Two-sided bounds on the four lowest S levels of charges −1, −1/2, +3 with masses 1, 2, ∞

Particles 1, 2 and 3 have charges −1, −1/2, +3 and masses 1, 2, ∞, and move in continuous space. With ħ = 1,
H = p₁²/2 + p₂²/4 − 3/r₁ − 1.5/r₂ + 0.5/r₁₂,
where r₁ and r₂ are measured from particle 3.
The S sector has L = 0 and even parity. Its continuum starts at E∞ = −4.5, the 1s energy of the pair (1, 3). Enclose its lowest levels E₁ ≤ E₂ ≤ E₃ ≤ E₄, relative to the binding energies Bₖ = E∞ − Eₖ.

Bounds and the final ranges are rounded outwards (lower ends down, upper ends up). Gaps, shortfalls and percentages in the text come from the printed numbers, unless stated otherwise.

Dropping the repulsion. Removing the positive term 0.5/r₁₂ lowers every level and leaves the hydrogenic energies −4.5/n₁² − 2.25/n₂², of which those with both particles above 1s lie in the continuum. So E₁ ≥ −6.7500 (1s1s), E₂ ≥ −5.0625 (1s2s), E₃ ≥ −4.7500 (1s3s), E₄ ≥ −4.6407 (1s4s) and E₅ ≥ −4.5900 (1s5s). Particle 1's orbital is named first. The radial functions begin 1s ∝ exp(−3r₁), 1s ∝ exp(−3r₂), 2s ∝ (1 − 1.5r₂) exp(−1.5r₂), 3s ∝ (1 − 2r₂ + (2/3)r₂²) exp(−r₂) and 4s ∝ (1 − 2.25r₂ + 1.125r₂² − 0.141r₂³) exp(−0.75r₂).

Bazley's projection. Part of the repulsion can be put back: summed over the lowest j of these states, Cauchy–Schwarz gives 1/r₁₂ ≥ Σ |m⟩(D⁻¹)ₘₙ⟨n| with Dₘₙ = ⟨m|r₁₂|n⟩. For 1s1s, 1s2s, 1s3s and 1s4s,
D ≈ [0.729, −0.150, −0.0632, −0.0378; −0.150, 2.07, −0.599, −0.252; −0.0632, −0.599, 4.53, −1.26; −0.0378, −0.252, −1.26, 8.02],
0.5D⁻¹ ≈ [0.700, 0.0574, 0.0196, 0.00819; 0.0574, 0.259, 0.0391, 0.0145; 0.0196, 0.0391, 0.121, 0.0204; 0.00819, 0.0145, 0.0204, 0.0660],
whose diagonal keeps 75%, 82%, 81% and 76% of their mean repulsions 0.938, 0.315, 0.149 and 0.0865. Adding such a matrix, unrounded, to the j energies and diagonalizing gives the bounds below, for some of the j tried. States left out keep their energies, and are named in brackets where they set a bound.
j | up to | E₁ ≥ | E₂ ≥ | E₃ ≥ | E₄ ≥ | E₅ ≥
1 | 1s1s | −6.0643 | −5.0625 (1s2s) | −4.7500 (1s3s) | −4.6407 (1s4s) | −4.5900 (1s5s)
2 | 1s2s | −6.0560 | −4.8155 | −4.7500 (1s3s) | −4.6407 (1s4s) | −4.5900 (1s5s)
3 | 1s3s | −6.0541 | −4.8118 | −4.6407 (1s4s) | −4.6278 | −4.5900 (1s5s)
4 | 1s4s | −6.0533 | −4.8106 | −4.6294 | −4.5900 (1s5s) | −4.5645
5 | 1s5s | −6.0529 | −4.8101 | −4.6291 | −4.5701 | −4.5625 (1s6s)
6 | 1s6s | −6.0527 | −4.8098 | −4.6290 | −4.5701 | −4.5460 (1s7s)
7 | 1s7s | −6.0526 | −4.8096 | −4.6289 | −4.5701 | −4.5439
16 | 1s16s | −6.0522 | −4.8092 | −4.6286 | −4.5699 | −4.5438

Temple and Lehmann. Take the bound on E₅ as ρ = −4.5438. No level lies between E₄ and ρ, so (H − E₄)(H + 4.5438) ≥ 0. Any ψ with ⟨H⟩ < −4.5438 and variance σ² then gives E₄ ≥ ⟨H⟩ − σ²/(−4.5438 − ⟨H⟩). Temple's bound uses the fourth Rayleigh–Ritz function, and Lehmann's the function that maximizes the right-hand side, among
ψ = P(Ω) exp(−3r₁ − 0.3r₂) + P(Ω − 1) exp(−3.5r₁ − 3.5r₂),
where each P(n) is any polynomial of degree n in r₁, r₂, r₁₂ (absent for n < 0). For φ = exp(−3r₁ − 0.3r₂), with θᵢ the angle at particle i,
Hφ/φ ≈ −4.5225 − 1.35/r₂ + 0.5/r₁₂,
[H, r₁₂]φ/φ ≈ −1.5/r₁₂ + 3 cos θ₁ + 0.15 cos θ₂,
so a factor 1 + (1/3)r₁₂ cancels φ's pole at r₁₂ = 0. The table gives the Ritz upper bound, that function's variance, the two lower bounds, and the gap from Lehmann to Ritz.
Ω | terms | Ritz | σ² | Temple | Lehmann | gap/B₄ | seconds
1 | 5 | −0.142 | 7.62 | – | – | – | 0.01
2 | 14 | −4.558 | 0.0355 | −7.1 | −4.595 | 0.56 | 0.01
3 | 30 | −4.5643 | 0.0221 | −5.7 | −4.5717 | 0.11 | 0.02
4 | 55 | −4.5658 | 0.01135 | −5.09 | −4.5687 | 0.044 | 0.06
5 | 91 | −4.5663 | 0.00374 | −4.74 | −4.5679 | 0.024 | 0.2
6 | 140 | −4.56650 | 8.84e-4 | −4.606 | −4.56715 | 0.0098 | 0.7
7 | 204 | −4.56654 | 1.55e-4 | −4.5734 | −4.56670 | 0.0024 | 2
8 | 285 | −4.566553 | 2.28e-5 | −4.5676 | −4.566581 | 4.2e-4 | 4
Up to Ω = 1 the Ritz value exceeds −4.5438, so no lower bound is given. At Ω = 3, by the unrounded values, Lehmann gives up about 0.012 in ⟨H⟩ to cut σ² from 0.0221 to 1.65e-4. Interval arithmetic certifies −4.566581 ≤ E₄ ≤ −4.566553, and the upper bound gives the scale B₄ ≈ 0.06655.

A certificate of 11 terms:
ψ = (r₂ − 0.44r₂² + 0.04r₂³) exp(−3r₁ − 0.3r₂) + (−2.5 − 2r₂ − 0.96r₁ − 0.9r₁₂ − 2.3r₂² − 2.4r₁r₂ − 1.5r₁² + 0.45r₁₂²) exp(−3.5r₁ − 3.5r₂)
has ⟨H⟩ ≈ −4.55290 and σ² ≈ 1.77e-4. Subtracting 1.77e-4/0.0091 gives E₄ ≥ −4.5724, which is 0.088 B₄ short of the upper bound. Refitting without each term in turn, with unrounded coefficients, multiplies the shortfall by 2.8, 3.8, 5.7, 1.8, 1.3, 1.2, 1.3, 1.1, 1.3, 1.1, 1.1. With so few terms the bound is still weaker than Bazley's −4.5699.

What mattered for E₄. With the space at Ω = 5 restricted in one way at a time, the unrounded bounds lie this far from the unrounded Ritz value at Ω = 8, in units of B₄:
restriction | terms | Ritz above | Lehmann below
full space | 91 | 0.0032 | 0.019
without exp(−3.5r₁ − 3.5r₂) | 56 | 0.099 | 0.079
no r₁₂ in P | 36 | 0.0044 | 0.063
even powers of r₁₂ in P | 56 | 0.0035 | 0.060
P linear in r₁₂ | 61 | 0.0032 | 0.031
P quadratic in r₁₂ | 77 | 0.0032 | 0.020
exact cusps for each exponential | 59 | 0.060 | 0.064

Level 3. The lower bound on E₄, rounded down, now serves as ρ = −4.5666, with
ψ = P(Ω) exp(−3r₁ − 0.51r₂) + P(Ω − 1) exp(−3.5r₁ − 3.5r₂). Its first term has Hφ/φ ≈ −4.5650 − 1.245/r₂ + 0.5/r₁₂.
Ω | terms | Ritz | σ² | Temple | Lehmann | gap/B₃ | seconds
1 | 5 | −4.41 | 4.05 | – | – | – | 0.01
2 | 14 | −4.613 | 0.0490 | −5.7 | −4.631 | 0.15 | 0.02
3 | 30 | −4.6201 | 0.00847 | −4.78 | −4.6220 | 0.016 | 0.05
4 | 55 | −4.62088 | 9.04e-4 | −4.638 | −4.62118 | 0.0025 | 0.1
5 | 91 | −4.620939 | 6.88e-5 | −4.6223 | −4.621021 | 6.8e-4 | 0.4
6 | 140 | −4.620941 | 8.56e-6 | −4.62110 | −4.620974 | 2.7e-4 | 1
7 | 204 | −4.6209419 | 1.72e-6 | −4.620974 | −4.620956 | 1.2e-4 | 2
8 | 285 | −4.6209419 | 8.62e-7 | −4.620958 | −4.6209489 | 5.8e-5 | 5
Up to Ω = 1 the Ritz value exceeds −4.5666, so no lower bound is given. At Ω = 2, by the unrounded values, Lehmann gives up about 0.0048 in ⟨H⟩ to cut σ² from 0.0490 to 8.97e-4. So −4.6209489 ≤ E₃ ≤ −4.6209419, and the upper bound gives the scale B₃ ≈ 0.1209.

A certificate of 10 terms:
ψ = (1 − 1.59r₂ + 0.792r₂² − 0.108r₂³) exp(−3r₁ − 0.51r₂) + (−0.96 − 1.28r₂ − 0.372r₁ − 0.713r₂² − 1.1r₁r₂ − 0.177r₁²) exp(−3.5r₁ − 3.5r₂)
has ⟨H⟩ ≈ −4.58436 and σ² ≈ 6.73e-4. Subtracting 6.73e-4/0.01776 gives E₃ ≥ −4.6223, which is 0.011 B₃ short of the upper bound. Refitted without each term in turn, the shortfall grows by factors of 2.8, 3.7, 6.5, 14, 2.5, 2.1, 1.8, 1.1, 1.5, 1.1.

Where the slack in E₃ is. By quadrature, each range of the larger distance holds these shares of the Ritz function's probability and variance:
max(r₁, r₂) | probability at Ω = 5 | σ² at Ω = 2 | σ² at Ω = 5
below 0.2 | < 0.1% | 33.9% | 29.1%
0.2 to 1 | 1.0% | 56.5% | 55.3%
1 to 6 | 43.9% | 7.8% | 11.5%
6 to 20 | 55.1% | 1.8% | 3.1%
above 20 | < 0.1% | < 0.1% | 1.0%

Level 2. The lower bound on E₃, rounded down, now serves as ρ = −4.621, with
ψ = P(Ω) exp(−3r₁ − 1.7r₂) + P(Ω − 1) exp(−3.5r₁ − 3.5r₂). Its first term has Hφ/φ ≈ −5.2225 − 0.65/r₂ + 0.5/r₁₂.
Ω | terms | Ritz | σ² | Temple | Lehmann | gap/B₂ | seconds
1 | 5 | −4.716 | 0.5207 | −10.2 | −6.1 | 4.9 | 0.02
2 | 14 | −4.779 | 0.0620 | −5.18 | −4.845 | 0.23 | 0.02
3 | 30 | −4.7847 | 0.00445 | −4.812 | −4.7870 | 0.0081 | 0.06
4 | 55 | −4.78499 | 3.51e-4 | −4.7872 | −4.78527 | 9.8e-4 | 0.2
5 | 91 | −4.785012 | 2.68e-5 | −4.78518 | −4.785060 | 1.7e-4 | 0.4
6 | 140 | −4.785012 | 6.13e-6 | −4.785050 | −4.785030 | 6.3e-5 | 1
7 | 204 | −4.7850125 | 2.38e-6 | −4.785028 | −4.7850197 | 2.5e-5 | 3
8 | 285 | −4.7850125 | 1.20e-6 | −4.7850199 | −4.7850161 | 1.3e-5 | 6
At Ω = 2, by the unrounded values, Lehmann gives up about 0.0053 in ⟨H⟩ to cut σ² from 0.0620 to 0.0108. So −4.7850161 ≤ E₂ ≤ −4.7850125, and the upper bound gives the scale B₂ ≈ 0.2850.

A certificate of 9 terms:
ψ = (1 − 1.3r₂ + 0.33r₂² − 0.059r₂r₁₂ − 0.46r₂³) exp(−3r₁ − 1.7r₂) + (0.3r₁₂ + 0.13r₂r₁₂ + 0.23r₁r₁₂ − 0.094r₁₂²) exp(−3.5r₁ − 3.5r₂)
has ⟨H⟩ ≈ −4.7827 and σ² ≈ 0.00410. Subtracting 0.00410/0.1617 gives E₂ ≥ −4.809, which is 0.084 B₂ short of the upper bound. Refitted without each term in turn, the shortfall grows by factors of 15, 11, 1.5, 1.7, 9.0, 3.0, 1.1, 2.0, 1.1.

Uncertified moments of three trial functions for E₂, where a cusp is the mean logarithmic slope of ψ at contact:
function | Ritz, Ω = 2 | Lehmann, Ω = 2 | Ritz, Ω = 8
⟨r₁⟩ | 0.5035 | 0.5006 | 0.5024
⟨r₂⟩ | 2.430 | 2.254 | 2.643
⟨r₁₂⟩ | 2.497 | 2.325 | 2.705
⟨1/r₁₂⟩ | 0.5096 | 0.5523 | 0.4783
cusp in r₁ (Kato's value: −3) | −2.960 | −2.994 | −3.000
cusp in r₂ (Kato's value: −3) | −2.761 | −3.040 | −3.000
cusp in r₁₂ (Kato's value: 1/3) | 0.195 | 0.262 | 0.331

Level 1. The lower bound on E₂, rounded down, now serves as ρ = −4.79, with
ψ = P(Ω) exp(−3r₁ − 4.1r₂) + P(Ω − 1) exp(−4.6r₁ − 3r₂) + P(Ω − 1) exp(−6.9r₁ − 6.9r₂). Its first term has Hφ/φ ≈ −8.7025 + 0.55/r₂ + 0.5/r₁₂.
Ω | terms | Ritz | σ² | Temple | Lehmann | gap/B₁ | seconds
0 | 1 | −5.36 | 6.61 | −17 | −17 | 8.5 | 0.01
1 | 6 | −5.82 | 1.05 | −6.9 | −6.04 | 0.16 | 0.02
2 | 18 | −5.866 | 0.165 | −6.02 | −5.880 | 0.010 | 0.03
3 | 40 | −5.87010 | 0.0107 | −5.8801 | −5.87103 | 6.8e-4 | 0.09
4 | 75 | −5.870276 | 4.89e-4 | −5.87073 | −5.870345 | 5.0e-5 | 0.3
5 | 126 | −5.8702820 | 2.15e-5 | −5.870302 | −5.8702883 | 4.6e-6 | 0.8
6 | 196 | −5.87028222 | 2.06e-6 | −5.8702842 | −5.87028319 | 7.1e-7 | 2
7 | 288 | −5.87028223 | 6.20e-7 | −5.87028281 | −5.87028252 | 2.1e-7 | 5
At Ω = 1, by the unrounded values, Lehmann gives up about 0.028 in ⟨H⟩ to cut σ² from 1.05 to 0.246. So −5.87028252 ≤ E₁ ≤ −5.87028223, and the upper bound gives the scale B₁ ≈ 1.370.

A certificate of 8 terms:
ψ = (r₂ + 1.6r₁ + 1.2r₁₂ + 4.8r₂³ + 2.2r₁r₂r₁₂) exp(−3r₁ − 4.1r₂) + (3.8 + 4.8r₁ + 3.5r₁²) exp(−4.6r₁ − 3r₂)
has ⟨H⟩ ≈ −5.8677 and σ² ≈ 0.0328. Subtracting 0.0328/1.0777 gives E₁ ≥ −5.899, which is 0.021 B₁ short of the upper bound. Refitted without each term in turn, the shortfall grows by factors of 2.0, 2.4, 7.5, 2.3, 3.4, 72, 13, 2.3.

Lehmann's bound on E₁ at Ω = 5, with other proved values of ρ, each rounded down, and its shortfall from the upper bound −5.87028223:
level that ρ bounds, and how | ρ | E₁ ≥ | shortfall/B₁
E₂, no repulsion | −5.063 | −5.8702912 | 6.5e-6
E₂, Bazley, j = 16 | −4.81 | −5.8702886 | 4.6e-6
E₂, as above | −4.79 | −5.8702883 | 4.4e-6
Taking E∞ for ρ, as if no level lay between, would return −4.9, which exceeds the upper bound and is false.

Bazley's slack. At j = 16, with an eigenvector of about 0.999 1s1s − 0.047 1s2s − 0.014 1s3s − 0.0067 1s4s + …, the bound E₁ ≥ −6.0522 falls short of the best upper bound by 0.13 B₁. By the unrounded bounds, adding the single state 2s2s recovers 0.073% of the shortfall, 2p2p 0.96%, 2s3s 0.0088%, 2p3p 0.12%, 3s2s 0.0086% and 3p2p 0.10%. These gains needn't add, and these states together recover 1.8%.

What follows. Far out, particle 2 feels −1/r and has reduced mass 2, so B = 1/ν² defines an effective quantum number ν. The last 3 columns show how far each lower bound falls short of the best upper one, divided by that level's scale.
k | Bₖ | ν | no repulsion | Bazley | Lehmann
1 | 1.37028223 to 1.37028252 | 0.854 to 0.855 | 0.64 | 0.13 | 2.1e-7
2 | 0.2850125 to 0.2850161 | 1.873 to 1.874 | 0.97 | 0.085 | 1.3e-5
3 | 0.1209419 to 0.1209489 | 2.875 to 2.876 | 1.1 | 0.063 | 5.8e-5
4 | 0.066553 to 0.066581 | 3.875 to 3.877 | 1.1 | 0.050 | 4.2e-4